Two bosons on a ring with a barrier

Two bosons (ħ = m = 1) move in the continuum on a ring of circumference 6, with −3 ≤ x ≤ 3, in the potential v(x) = 0.2χ[−0.5, 0.5], where χ is 1 on its interval and 0 elsewhere. They have the softened dipolar repulsion w(r) = 0.5/(r² + 1)^(3/2) along the chord r = (6/π)|sin(πΔx/6)|. E is the lowest level without flux. What does a flux Φ of half a quantum do?

Bounds, including those on w and one-particle levels, are rounded outwards (lower ones down, upper ones up). Gaps come from the printed numbers.

The lowest one-particle levels are:
Φ | orbital | free wavenumber | energy to first order in v | certified at least
0 | 1 | 0 | 0 + 0.033 | 0.029
0 | 2, 3 | ±(1/3)π | 0.548 + 0.033 ± 0.028 | 0.553, 0.610
½ | 1, 2 | ±(1/6)π | 0.137 + 0.033 ± 0.032 | 0.138, 0.198
Dropping w gives E ≥ 2 × 0.029 = 0.058, and w ≥ w(6/π) ≥ 0.049 raises that to 0.107.

A preliminary trial state gives E ≤ 0.23. Bazley's inequality w ≥ P[P(w + c)⁻¹P]⁻¹P − c holds for any projection P and shift c > 0. If P keeps the orbital products with energy under the cutoff 0.23 + c, all others stay at or above 0.23, and a finite matrix gives the bound. For the orbitals (1,1) alone, ⟨w⟩ ≈ 0.178 would become 1/2.260 − 0.3 ≈ 0.142 at c = 0.3. The cutoff 0.53 keeps one state and gives 0.200. The final trial state's main configurations in the first eight orbitals have these uncertified weights.
orbitals | energy | in that matrix's lowest state | in the final trial state
(1,1) | 2 × 0.029 = 0.058 | 1.0000 | 0.9870
(2,2) | 2 × 0.553 = 1.106 | left out | 0.0070
(3,3) | 2 × 0.610 = 1.220 | left out | 0.0051
(1,3) | 0.029 + 0.610 = 0.639 | left out | 0.0008
all others | – | under 0.0005 | 0.0001

Rayleigh–Ritz gives upper bounds, and gaps are relative to w's effect, 0.162.
c | cutoff | states | lower | upper | gap | time
0.3 | 0.53 | 1 | 0.200 | 0.236 | 22% | 20 ms
0.7 | 0.93 | 3 | 0.214 | 0.236 | 14% | 30 ms
3 | 3.23 | 12 | 0.22006 | 0.22085 | 0.49% | 20 ms
10 | 10.23 | 34 | 0.2203323 | 0.2203395 | 0.0044% | 20 ms
At the fixed cutoff 3.23, c = 0.15 gives 0.21415, c = 1.5 gives 0.21939, c = 3 gives 0.22006 and c = 3.3 gives only the omitted states' 3.23 − 3.3 = −0.07. Altogether 0.2203323 ≤ E ≤ 0.2203395.

The same method encloses the other state.
state | bound without w | main orbitals and weight | lower | upper | minus E
lowest level at Φ = ½ | 0.276 | (1,1), 85% | 0.466081 | 0.466094 | [0.2457415, 0.2457617]
The flux raises the ground state by between 0.2457415 and 0.2457617.

Other repulsions give:
w | ground state at Φ = 0 | at Φ = ½ | shift
0.05/(r² + 1)^(3/2) | [0.07580, 0.07581] | [0.29893, 0.29894] | [0.22312, 0.22314]
0.125/(r² + 1)^(3/2) | [0.10158, 0.10159] | [0.33045, 0.33046] | [0.22886, 0.22888]
0.25/(r² + 1)^(3/2) | [0.14298, 0.14300] | [0.37955, 0.37956] | [0.23655, 0.23658]
0.75/(r² + 1)^(3/2) | [0.29115, 0.29117] | [0.54068, 0.54069] | [0.24951, 0.24954]